A strict-correlation bound on the ground state of seven electrons hopping on 8 sites of a triangular lattice

A finite lattice model has seven spin-½ electrons, at most two per site. Along two unit vectors at 60°, the sites are A (1,0), B (2,0), C (3,0), D (0,1), E (1,1), F (2,1), G (0,2), H (1,2):

   A B C
  D E F
   G H

The Coulomb pair energy 60/r is rounded to w = 60, 35, 30, 23 at squared distances r² = 1, 3, 4, 7. A pair on one site has w = 90. An attraction −w to each of C, F and G (−90 on the site itself) gives the rounded site energies v = A −100, B −150, C −173, D −113, E −155, F −185, G −148, H −150. With n_i counting the particles on site i, the Hamiltonian is Ĥ = T + Σ v_i n_i + W, where W is the total repulsion and T hops with amplitude −t = −10 along the bonds AB, AD, AE, BC, BE, BF, CF, DE, DG, EF, EG, EH, FH, GH. E₀ is its lowest eigenvalue.

Bounds are rounded outwards (lower ones down, upper ones up). Gaps come from the printed numbers.

The pair energies are
   A  B  C  D  E  F  G  H
A 90 60 30 60 60 35 35 30
B    90 60 35 60 60 30 35
C       90 23 35 60 23 30
D          90 60 30 60 35
E             90 60 60 60
F                90 35 60
G                   90 60
H                      90

Upper bounds. Without hopping, a best configuration (list of occupied sites) is ACCDFGH, with repulsion 862 and site energy −1042, so E₀ ≤ −180. A trial vector from diagonalizing 3920 states of least |S_z| gives E₀ ≤ −240.39, with ⟨n⟩ = A 0.72, B 0.28, C 1.90, D 0.71, E 0.21, F 1.00, G 1.25, H 0.94 (rounding makes them total 7.01). Gaps are relative to the 60.39 that hopping gains.

Lower bounds. For any potential u, Ĥ = (T + Σ (v_i + u_i) n_i) + (W − Σ u_i n_i). The first part describes free fermions, and is at least the sum of its lowest filled levels, which are rounded down here. The second is classical, and is at least its minimum over the 1016 configurations.
1. Take u = 0. The filled levels sum to −2·201.33 − 2·173.95 − 2·165.32 − 152.44 = −1233.64. The classical minimum is 857, at AACCDGH (tied with ACCDGHH). So E₀ ≥ −376.64 (gap 226%).
2. Take u = −v, which leaves bare hopping. The filled levels sum to −2·37.85 − 2·16.09 − 2·10.00 + 2.81 = −125.07. The classical minimum is 862 − 1042 = −180, at ACCDFGH (tied with ACCFGGH). So E₀ ≥ −305.07 (gap 107%).
3. Take the mean field of the trial occupations, Σ_{j≠i} w_ij ⟨n_j⟩ + 45⟨n_i⟩, rounded and shifted: u = (3, 73, 0, 14, 105, 70, 15, 38). The filled levels sum to −2·176.22 − 2·143.26 − 2·122.29 − 111.16 = −994.70. The classical minimum is 971 − 315 = 656, at BCDEFGH. So E₀ ≥ −338.70 (gap 163%).
4. Maximize over u, which is Kohn–Sham theory with the strictly correlated functional, and round: u = (0, 59, 35, 7, 85, 79, 37, 44). The filled levels sum to −2·145.45 − 2·131.65 − 2·113.92 − 110.28 = −892.32. The classical minimum is 886 − 261 = 625, at ABCDFGH (tied with ABCFGGH, ACCDFGH, BCCDEGH and BCDEFGH). So E₀ ≥ −267.32 (gap 45%).

Before u is rounded, mixtures of the free ground states and of the classical minima share one density, A 0.75, B 0.31, C 1.85, D 0.99, E 0.25, F 0.84, G 1.01, H 1.00 (uncertified). The determinant of the filled levels is itself a trial state, with energy at most −224.9. The gap of 26.93 has two sources: the trial vector lies 9.62 above step 4's sum of levels and 17.31 above its classical minimum. Eight of the vector's likeliest configurations are
configuration | repulsion W | Σu | W − Σu above its minimum | probability
ACCDFGH | 862 | 237 | 0 | 0.198
ACCFGGH | 897 | 267 | 5 | 0.117
BCCDFGH | 922 | 296 | 1 | 0.057
ACCFFGG | 942 | 302 | 15 | 0.038
ACCEFGH | 941 | 315 | 1 | 0.031
ACCDFFG | 927 | 272 | 30 | 0.031
CCDEFGH | 952 | 322 | 5 | 0.027
ACCDGHH | 857 | 202 | 30 | 0.026

Changing the hopping, with u optimized anew and each gap relative to that hopping's gain:
t | E₀ ≥, with u = 0 | E₀ ≥, best u | E₀ ≤ | gap
1 | −320.6 | −186.01 | −182.00 | 201%
3 | −329.4 | −200.79 | −189.43 | 120%
10 | −376.7 | −267.32 | −240.39 | 45%
30 | −575.7 | −497.04 | −455.60 | 15%
100 | −1426.0 | −1356.87 | −1305.68 | 4.5%